Casimir bounds for a Heisenberg magnet on an infinite decorated chain of four sites per cell

Site i has spin sᵢ and spin vector Sᵢ (ħ = 1). H is the sum of h over all shifts of the site numbers by multiples of 4. Enclose the ground-state energy per cell, e₀, for
  (a) h = 3S₁·S₃ + 2S₁·S₅ + 2S₂·S₄ + 3S₃·S₄ + 3S₃·S₅ + 2S₄·S₆ + 3S₄·S₇, with spin 1/2 on sites 1, 2 and 3; 3/2 on site 4
  (b) h = 2S₁·S₃ + S₁·S₅ + S₂·S₄ + 2S₃·S₄ + 2S₃·S₅ + S₄·S₆ + 2S₄·S₇, with all spins 3/2
  (c) h = S₁·S₃ + 2S₁·S₅ + 2S₂·S₄ + 2S₃·S₄ + S₃·S₅ + S₄·S₆ + S₄·S₇, with spin 3/2 on site 1; 2 on sites 2, 3 and 4

Bounds are rounded outwards (lower ones down, upper ones up). Percentages come from the rounded numbers as printed.

(a) Giving each term its own lowest eigenvalue, e₀ ≥ −37/2. Larger blocks can do better, and the addition of angular momenta solves some of them. Translates of a term count as the same term.

If the spins of two groups of sites add up to p ≥ q, the scalar product of their spin vectors is at least −q(p + 1). Allowing stars (a site with some of its neighbours), write h as the sum of the left sides in
  S₅·(S₁ + S₉) ≥ −(1/2)·2 = −1
  2S₆·(S₄ + S₈) ≥ −2·(1/2)·4 = −4
  3S₇·(S₄ + S₅ + S₈ + S₉) ≥ −3·(1/2)·5 = −15/2
The shared terms add up: 1·2 = 2 for S₁·S₅. So e₀ ≥ −25/2 = −12.5.

Over all pairs of a group with total spin S, Σ Sᵢ·Sⱼ = [S(S+1) − Σ sᵢ(sᵢ+1)]/2. Allowing fully connected groups, write h as the sum of the left sides in
  2S₆·(S₄ + S₈) ≥ −4
  2S₇·(S₄ + S₈) ≥ −4
  S₇·(S₄ + S₅ + S₈ + S₉) ≥ −(1/2)·5 = −5/2
  2[S₁·S₃ + S₁·S₅ + S₃·S₅] ≥ 2(3/4 − 3·(3/4))/2 = −3/2
Here 2 + 1 = 3 for S₄·S₇, S₃·S₄; 1 + 2 = 3 for S₁·S₃, S₃·S₅. So e₀ ≥ −12. Allowing bipartite blocks (two groups with every bond between them) gains nothing.

For an upper bound, take the state, repeated every eight sites, with
  S₁₀ + S₁₁ (spin 1) and S₈ + S₁₂ + S₁₃ (spin 7/2) coupled to spin 5/2 up, with scalar product −9/2 and ⟨S₈ᶻ⟩ = ⟨S₁₂ᶻ⟩ = 135/98, ⟨S₁₀ᶻ⟩ = ⟨S₁₁ᶻ⟩ = −5/14, ⟨S₁₃ᶻ⟩ = 45/98
  S₁ᶻ = 1/2, S₆ᶻ = S₇ᶻ = −1/2
In a group of sites at its largest spin p, Sᵢ acts as sᵢ/p times the group's spin, and an inner bond gives sᵢsⱼ. The moments follow from a rule: if spins p and q are coupled to total spin S with Sᶻ = S, the first has the mean z component [S(S+1) + p(p+1) − q(q+1)]/(2S + 2). A bond between separate factors of the state gives ⟨Sᵢᶻ⟩⟨Sⱼᶻ⟩. Two cells give e₀ ≤ [3·(1/2)·(−5/14) + 2·(1/2)·(45/98) + 2·(−27/28) + 3·(−27/28) + 3·(−9/28) + 2·(135/98)·(−1/2) + 3·(135/98)·(−1/2) + 3·(45/98)·(−1/2) + 2·(45/98)·(1/2) + 2·(−1/2)·(135/98) + 3·(−1/2)·(135/98) + 3·(−1/2)·(1/2) + 2·(−27/28) + 3·(−27/28)]/2 = −909/98 ≤ −9.2755.

Hence −12 ≤ e₀ ≤ −9.2755, a gap of 29% of the trial energy's depth below the spectrum's mean (at 0).

(b) Term by term, e₀ ≥ −165/4.

Allowing stars, write h as the sum of the left sides in
  (1/2)S₅·(S₃ + S₇) ≥ −(1/2)·(3/2)·4 = −3
  (1/2)S₅·(S₁ + S₃ + S₇ + S₉) ≥ −(1/2)·(3/2)·7 = −21/4
  S₇·(S₄ + S₅ + S₈ + S₉) ≥ −(3/2)·7 = −21/2
  S₄·(S₂ + S₃ + S₆ + S₇) ≥ −21/2
Here 1/2 + 1/2 + 1 = 2 for S₃·S₅, S₁·S₃; (1/2)·2 = 1 for S₁·S₅; 1 + 1 = 2 for S₄·S₇, S₃·S₄. So e₀ ≥ −117/4 = −29.25.

Allowing fully connected groups, write h as the sum of the left sides in
  S₇·(S₄ + S₅ + S₈ + S₉) ≥ −21/2
  S₄·(S₂ + S₃ + S₆ + S₇) ≥ −21/2
  S₁·S₃ + S₁·S₅ + S₃·S₅ ≥ (3/4 − 3·(15/4))/2 = −21/4
Here 1 + 1 = 2 for S₄·S₇, S₁·S₃, S₃·S₄, S₃·S₅. So e₀ ≥ −105/4 = −26.25. Allowing bipartite blocks gains nothing.

For an upper bound, take the state, repeated every eight sites, with
  S₄ + S₅ + S₈ + S₉ (spin 6) and S₇ coupled to spin 9/2 down, with scalar product −21/2 and ⟨S₄ᶻ⟩ = ⟨S₅ᶻ⟩ = ⟨S₈ᶻ⟩ = ⟨S₉ᶻ⟩ = −63/44, ⟨S₇ᶻ⟩ = 27/22
  S₂ᶻ = S₃ᶻ = S₆ᶻ = 3/2
Two cells give e₀ ≤ [2·(−63/44)·(3/2) + (−63/44)·(−63/44) + (3/2)·(−63/44) + 2·(3/2)·(−63/44) + 2·(3/2)·(−63/44) + (−63/44)·(3/2) + 2·(−21/8) + 2·(−21/8) + 9/4 + (3/2)·(−63/44) + 2·(−21/8) + 2·(−21/8) + (−63/44)·(3/2) + 2·(−63/44)·(3/2)]/2 ≤ −21.2363.

Hence −26.25 ≤ e₀ ≤ −21.2363, a gap of 24% of the trial energy's depth below the spectrum's mean (at 0).

(c) Term by term, e₀ ≥ −105/2.

Allowing stars, write h as the sum of the left sides in
  S₅·(S₁ + S₃ + S₇ + S₉) ≥ −(3/2)·8 = −12
  S₄·(S₂ + S₃) ≥ −2·5 = −10
  S₄·(S₂ + S₃ + S₆ + S₇) ≥ −2·9 = −18
Here 1·2 = 2 for S₁·S₅; 1 + 1 = 2 for S₂·S₄, S₃·S₄. So e₀ ≥ −40.

Allowing fully connected groups, write h as the sum of the left sides in
  (1/2)S₅·(S₁ + S₉) ≥ −3
  S₄·(S₂ + S₃) ≥ −10
  S₄·(S₂ + S₃ + S₆ + S₇) ≥ −18
  S₁·S₃ + S₁·S₅ + S₃·S₅ ≥ (0 − 2·(15/4) − 6)/2 = −27/4
Here (1/2)·2 + 1 = 2 for S₁·S₅; 1 + 1 = 2 for S₂·S₄, S₃·S₄. So e₀ ≥ −151/4 = −37.75. Allowing bipartite blocks gains nothing.

For an upper bound, take the state, repeated every eight sites, with
  S₂ + S₃ + S₆ (spin 6) and S₄ coupled to spin 4 down, with scalar product −14 and ⟨S₂ᶻ⟩ = ⟨S₃ᶻ⟩ = ⟨S₆ᶻ⟩ = −28/15, ⟨S₄ᶻ⟩ = 8/5
  S₁ᶻ = −3/2, S₅ᶻ = 3/2, S₇ᶻ = −2, S₈ᶻ = 2
Two cells give e₀ ≤ [(−3/2)·(−28/15) + 2·(−3/2)·(3/2) + 2·(−14/3) + 2·(−14/3) + (−28/15)·(3/2) − 14/3 + (8/5)·(−2) + (3/2)·(−2) + 2·(3/2)·(−3/2) + 2·(−28/15)·2 + 2·(−2)·2 + (−2)·(−3/2) + 2·(−28/15) + 2·(−28/15)]/2 = −877/30 ≤ −29.2333.

Hence −37.75 ≤ e₀ ≤ −29.2333, a gap of 29% of the trial energy's depth below the spectrum's mean (at 0).